Keeping one direction of a positive remainder for a cosh-type well in four-dimensional hyperbolic space

(a) A particle in four-dimensional hyperbolic space of curvature −1 has H = −∇² + V with V = (1/2) cosh⁴r (ħ²/2m = 1), where r is the distance from a fixed point. E₀ is its lowest energy. Compare V with a solvable potential, then improve that bound by the Cauchy–Schwarz inequality.
(b) As in (a), with V = 4 cosh⁴r.

Bounds are rounded outwards (lower ones down, upper ones up). Percentages come from the rounded numbers as printed.

(a) The ground state has no node, so work among radial states. Here ∇²ψ = ψ″ + 3ψ′ coth r, with weight sinh³r. Put y = sech²r ∈ (0, 1], so that y′ = −2y tanh r, tanh²r = 1 − y and V = 1/(2y²).

With the Pöschl–Teller potential V₀ = −42y, H₀ has levels eₙ = 9/4 − (9/2 − 2n)² for n < 9/4, and a continuum from 9/4. It has φ = sech⁶r at energy e₀ = −18 and a gap Δ = 14 above it. The remainder P = V − V₀ − 18 is nonnegative,
  y²(V − V₀ − 18) = 1/2 − 18y² + 42y³ = 42y(y − 3/10)² + (36/5)(y − 21/80)² + 31/8000 ≥ 0
and dropping it gives E₀ ≥ −18 + 18 = 0.

Keep instead P ≥ |Pφ⟩⟨Pφ|/⟨P⟩ and H₀ ≥ e₀ + Δ(1 − |φ⟩⟨φ|). Their sum exceeds e₀ by at least the lower eigenvalue δ of a 2 × 2 matrix on the span of φ and Pφ, with trace Δ + ⟨P²⟩/⟨P⟩ and determinant Δ⟨P⟩. Averaging over the normalized φ², ⟨yⁿ⁺¹⟩/⟨yⁿ⟩ = (2n + 9)/(2n + 13), so ⟨1/y⁴⟩ = 33, ⟨1/y²⟩ = 99/35, ⟨1/y⟩ = 11/7, ⟨y⟩ = 9/13 and ⟨y²⟩ = 33/65. Then
  ⟨P⟩ = ⟨1/(2y²) − 18 + 42y⟩ = 99/70 − 18 + 378/13 = 11367/910
  ⟨P²⟩ = ⟨1/(4y⁴) − 18/y² + 42/y + 324 − 1512y + 1764y²⟩ = 33/4 − 1782/35 + 66 + 324 − 13608/13 + 58212/65 = 27459/140
  trace = 14 + (27459/140)/(11367/910) = 25009/842 and determinant = 11367/65
so E₀ ≥ δ = 25009/1684 − √((25009/1684)² − 11367/65) > 8.09. From above, φ itself gives E₀ ≤ 11367/910 < 12.50.

Take ψ = (1 − y/2)φ with φ = sech⁵r, so that ψ′/φ = (7y/2 − 5) tanh r. Averaging over the normalized φ², ⟨yⁿ⁺¹⟩/⟨yⁿ⟩ = (2n + 7)/(2n + 11), so ⟨1/y²⟩ = 21/5, ⟨1/y⟩ = 9/5, ⟨y⟩ = 7/11, ⟨y²⟩ = 63/143 and ⟨y³⟩ = 21/65. Then
  norm = ⟨1 − y + y²/4⟩ = 1 − 7/11 + 63/572 = 271/572
  kinetic = ⟨25 − 60y + 189y²/4 − 49y³/4⟩ = 25 − 420/11 + 11907/572 − 1029/260 = 239/65
  potential = ⟨1/(2y²) − 1/(2y) + 1/8⟩ = 21/10 − 9/10 + 1/8 = 53/40
and E₀ ≤ (239/65 + 53/40)/(271/572) = 28611/2710 < 10.56.

So 8.09 ≤ E₀ ≤ 10.56, a gap of 26% of the zero-point energy (9.47). Numerically (uncertified) E₀ ≈ 9.965. On the same scale the lower bounds 0.00 and 8.09 miss it by 105% and 20%, and the upper bounds 12.50 and 10.56 by 27% and 6.3%. The projection recovers 81% of what dropping P lost.

(b) Put y = sech²r ∈ (0, 1], so that y′ = −2y tanh r, tanh²r = 1 − y and V = 4/y².

With the Pöschl–Teller potential V₀ = −255y/4, H₀ has levels eₙ = 9/4 − (6 − 2n)² for n < 3, and a continuum from 9/4. It has φ = (sech r)^(15/2) at energy e₀ = −135/4 and a gap Δ = 20 above it. The remainder P = V − V₀ − 191/4 is nonnegative,
  y²(V − V₀ − 191/4) = 4 − 191y²/4 + 255y³/4 = (y − 1/2)²(16 + 255y/4) + y/16 ≥ 0
and dropping it gives E₀ ≥ −135/4 + 191/4 = 14.

Averaging over the normalized φ², ⟨yⁿ⁺¹⟩/⟨yⁿ⟩ = (n + 6)/(n + 8), so ⟨1/y⁴⟩ = 7, ⟨1/y²⟩ = 21/10, ⟨1/y⟩ = 7/5, ⟨y⟩ = 3/4 and ⟨y²⟩ = 7/12. Then
  ⟨P⟩ = ⟨4/y² − 191/4 + 255y/4⟩ = 42/5 − 191/4 + 765/16 = 677/80
  ⟨P²⟩ = ⟨16/y⁴ − 382/y² + 510/y + 36481/16 − 48705y/8 + 65025y²/16⟩ = 112 − 4011/5 + 714 + 36481/16 − 146115/32 + 151725/64 = 34711/320
  trace = 20 + (34711/320)/(677/80) = 88871/2708 and determinant = 677/4
so E₀ ≥ 14 + δ = 14 + 88871/5416 − √((88871/5416)² − 677/4) > 20.40. From above, φ itself gives E₀ ≤ 14 + 677/80 = 1797/80 < 22.47.

Take ψ = (1 − 5y/6)φ with φ = (sech r)^(17/2), so that ψ′/φ = (35y/4 − 17/2) tanh r. Averaging over the normalized φ², ⟨yⁿ⁺¹⟩/⟨yⁿ⟩ = (n + 7)/(n + 9), so ⟨1/y²⟩ = 28/15, ⟨1/y⟩ = 4/3, ⟨y⟩ = 7/9, ⟨y²⟩ = 28/45 and ⟨y³⟩ = 28/55. Then
  norm = ⟨1 − 5y/3 + 25y²/36⟩ = 1 − 35/27 + 35/81 = 11/81
  kinetic = ⟨289/4 − 221y + 3605y²/16 − 1225y³/16⟩ = 289/4 − 1547/9 + 5047/36 − 1715/44 = 625/396
  potential = ⟨4/y² − 20/(3y) + 25/9⟩ = 112/15 − 80/9 + 25/9 = 61/45
and E₀ ≤ (625/396 + 61/45)/(11/81) = 52281/2420 < 21.61.

So 20.40 ≤ E₀ ≤ 21.61, a gap of 7.0% of the zero-point energy (17.4). Numerically (uncertified) E₀ ≈ 21.426. On the same scale the lower bounds 14.00 and 20.40 miss it by 43% and 5.9%, and the upper bounds 22.47 and 21.61 by 6.0% and 1.1%. The projection recovers 86% of what dropping P lost.